Bosons with density-assisted hopping on the simple cubic lattice at filling 1

Each site of the infinite simple cubic lattice holds any number of bosons, n = b†b. A site has 6 neighbours.
H = −Σ_⟨ij⟩ K_ij + Σ u_i, with K_ij = b_i†b_j + ¼b_i†(n_i + n_j)b_j + h.c. and u = 10n(n − 1).
Bound e, the lowest energy per site at mean density ⟨n⟩ = 1.

Bounds and percentage ranges are rounded outwards (lower ends down, upper ends up). Gaps and other percentages come from the printed numbers.

Anderson's bound writes H as a sum of overlapping cluster Hamiltonians h, each at least its lowest level. Single bonds need no chemical potential here. Each h conserves N = Σ n, so small N can be diagonalized (levels at or near the minimum are rounded down, to certified floors). For the tail of large N, h is bounded by a sum of one-site floors, since K_ij ≤ κ_i + κ_j with κ = ¾n + ½n².
A bond has h = −K₁₂ + (1/6)(u₁ + u₂). On |1, 1⟩, |2, 0⟩ (symmetrized) it is [0, −5/2; −5/2, 10/3]. For N = 0…3 the lowest levels are 0, −1, −1.338, −0.321. For whole n the floor is (7/6)n² − (29/12)n ≥ 2n − 25/6 on each end, so h ≥ 2N − 25/3, which is at least −0.3334 from N = 4 on. So e ≥ 3 × (−1.338) ≥ −4.014.

For the star of bonds around a site, let h be 0.56u − 1.9n at the centre, plus the mean of 0.44u − 0.26n − 3K over its 6 neighbours. For N = 0…10 the lowest levels are 0, −2.508, −3.32, −3.935, −4.4, −4.726, −4.903, −4.9073, −4.698, −4.273, −3.648, and none is below −2.835 from there to N = 15. For whole n the floor is 4.1n² − 9.75n ≥ n − 6.65 on the centre and (29/60)n² − (691/600)n ≥ n − 2.37 on each of 6 tips, so h ≥ N − 20.87, which is at least −4.87 from N = 16 on. The stars add up to H with u replaced by u − 2.16n, so e ≥ 2.16 − 4.9073 ≥ −2.748.

Trial states bound e from above. The best Gutzwiller product of one-site states that was found has probabilities P(0), P(1), … ≈ 0.181, 0.650, 0.158, 0.011, <0.001, … with |⟨b⟩| = 0.87. From its unrounded amplitudes, on-site energy 3.85 and hopping −6.147 give e ≤ −2.297. Products of clusters of 2 sites, holding 1/6 of the bonds, give −2.314. Those of 4 sites, holding 1/3 of the bonds, give −2.332.

In the table, a cluster's bonds first have equal weights within a class, each with its share of its ends. Then each u, n and bond gets its own weight. The chemical potential is optimized for every entry. Sectors up to the listed N are certified one by one, on symmetric states, which hold the lowest level by Perron–Frobenius. Gaps from the reweighted bounds to −2.332 are relative to T = 6.12, the size of the hopping energy in the cluster product.
clusters | sites | N ≤ | states in the largest sector | e ≥ (equal) | e ≥ (reweighted) | gap | seconds
bonds | 2 | 24 | 13 | −4.014 | −4.014 | 27% | 0.08
4-rings | 4 | 8 | 29 | −3.177 | −3.177 | 14% | 0.05
two 4-rings on one bond | 6, 6 | 12 | 1596 | −2.939 | −2.894 | 9.2% | 1
stars | 7 | 17 | 797 | −2.762 | −2.748 | 6.8% | 1

Once averaged over the lattice's symmetries, a state has the same ⟨n⟩, ⟨u⟩ and ⟨K⟩ throughout each class, and reweighting exploits that. The optimum of the equally weighted stars has these uncertified averages:
part | averages | its best share of the class's u or K
α: 1 site of degree 6 | ⟨n⟩ = 1.00, ⟨u⟩ = 3.57 | 0.56
β: 6 sites of degree 1 | ⟨n⟩ = 1.00, ⟨u⟩ = 3.08 | 0.44
6 bonds α–β | ⟨K⟩ = 2.03 | 1.00
After reweighting, ⟨u⟩ = 3.37 on sites and ⟨K⟩ = 2.04 on bonds. Leaving the weights of n or of u unoptimized gives −2.751 or −2.762. With all weights free, also making equivalent sites agree on every P(n) up to n = 4 adds nothing visible. At the reweighted optimum (−2.748) the 7-site cluster has N = 7, and P(n) ≈ 0.161, 0.685, 0.147, 0.007, <0.001, … on a site of degree 6, against 0.179, 0.654, 0.157, 0.010, <0.001, … in the cluster product. Thus −2.748 ≤ e ≤ −2.332, and the Gutzwiller bound is too high by 0.57% to 7.4% of T.

With the hopping scaled by s, using reweighted stars:
s | e ≥ | Gutzwiller e ≤ | its largest |⟨b⟩|
1/4 | −0.079 | 0.000 | 0
1/2 | −0.450 | −0.046 | 0.44
3/4 | −1.366 | −0.909 | 0.78
5/4 | −4.372 | −3.933 | 0.92
As e is concave in s, the true hopping energy at s = 1 is at least (−4.372 + 2.332)/0.25 = −8.16 and at most (−2.332 + 1.366)/0.25 = −3.864.